Anticommutation bounds for the Kitaev–Heisenberg model on a ring of 7 with one edge capped

With Pauli matrices X, Y, Z on 8 sites, H is the sum of
YᵢYⱼ + ZᵢZⱼ on i–j = 1–8, 2–3, 6–7
XᵢXⱼ + ZᵢZⱼ on i–j = 1–7, 2–8, 3–4, 5–6
XᵢXⱼ + YᵢYⱼ on i–j = 1–2, 4–5
Bound its lowest eigenvalue E₀.

Bounds, including those on the stars' eigenvalues, are rounded outwards (lower ones down, upper ones up). Percentages come from the printed bounds.

The 18 terms alone give E₀ ≥ −18×1 = −18. If strings P anticommute in pairs, (Σ cP)² = Σ c². Split H into such groups, and add up their minima:
  Y₁Y₈ + Z₁Z₇ ≥ −√2
  Z₁Z₈ + X₂X₈ + Y₁Y₂ ≥ −√3
  Y₂Y₃ + Z₂Z₈ + X₁X₂ ≥ −√3
  Z₂Z₃ + X₃X₄ ≥ −√2
  Y₆Y₇ + X₁X₇ ≥ −√2
  Z₆Z₇ + X₅X₆ ≥ −√2
  Z₃Z₄ + X₄X₅ ≥ −√2
  Z₅Z₆ + Y₄Y₅ ≥ −√2
So E₀ ≥ −6×√2 − 2×√3 ≥ −11.950.

Halving some terms between two groups does better:
  Y₁Y₈ + Z₁Z₇ + 0.5X₁X₂ ≥ −1.5
  Z₁Z₈ + X₁X₇ + 0.5Y₁Y₂ ≥ −1.5
  Y₂Y₃ + Z₂Z₈ + 0.5X₁X₂ ≥ −1.5
  Z₂Z₃ + X₂X₈ + 0.5Y₁Y₂ ≥ −1.5
  Y₆Y₇ + Z₅Z₆ ≥ −√2
  Z₆Z₇ + X₅X₆ ≥ −√2
  X₃X₄ + Y₄Y₅ ≥ −√2
  Z₃Z₄ + X₄X₅ ≥ −√2
So E₀ ≥ −4×1.5 − 4×√2 ≥ −11.657.

Or split H into stars, each with half of each of one site's bonds. Their lowest eigenvalues are at least −1.708 for {1,2} and −1.367 for {3…8}, so E₀ ≥ −11.618.

From above, take a stabilizer state with X₁X₇ = Z₁Z₇ = X₂X₈ = Z₂Z₈ = X₃X₄ = Z₃Z₄ = X₅X₆ = Z₅Z₆ = −1. The other 10 terms average 0, as each anticommutes with one of these (Y₁Y₈ with X₁X₇, Z₁Z₈ with X₁X₇, Y₂Y₃ with X₂X₈, Z₂Z₃ with X₂X₈, Y₆Y₇ with X₁X₇, Z₆Z₇ with X₁X₇, X₁X₂ with Z₁Z₇, Y₁Y₂ with X₁X₇, …). So E₀ ≤ −8×1 = −8.

Diagonalization certifies −9.80277 ≤ E₀ ≤ −9.80276. Relative to that upper bound, the groups are 19% off, the stars 19% and the stabilizer state 18%. A moment bound minimizes ⟨H⟩ requiring only ⟨O†O⟩ ≥ 0, for O in the span of 1 and:
  the 24 single Paulis (84 moments after symmetry): no gain over −18
  the 18 terms, knowing only which anticommute (Lovász): E₀ ≥ −11.657, 19% off
  the terms, with their true products (132 moments): E₀ ≥ −10.933, 12% off
  + all strings on a site or bond (588 moments, 0.2 s): E₀ ≥ −10.045, 2.5% off
  + products of touching terms (923 moments, 0.6 s): E₀ ≥ −9.857, 0.55% off
  + products of any two terms (1911 moments, 3 s): E₀ ≥ −9.80277, <0.001% off

Uncertified means of each type of term:
term | Lovász | last relaxation | a ground state
YY on 1–8, 2–3, 6–7 | −0.680 | −0.462 | −0.462
ZZ on 1–8, 2–3, 6–7 | −0.680 | −0.745 | −0.745
XX on 1–7, 2–8, 3–4, … | −0.687 | −0.525 | −0.525
ZZ on 1–7, 2–8, 3–4, … | −0.687 | −0.715 | −0.715
XX on 1–2, 4–5 | −0.520 | −0.337 | −0.337
YY on 1–2, 4–5 | −0.520 | −0.274 | −0.274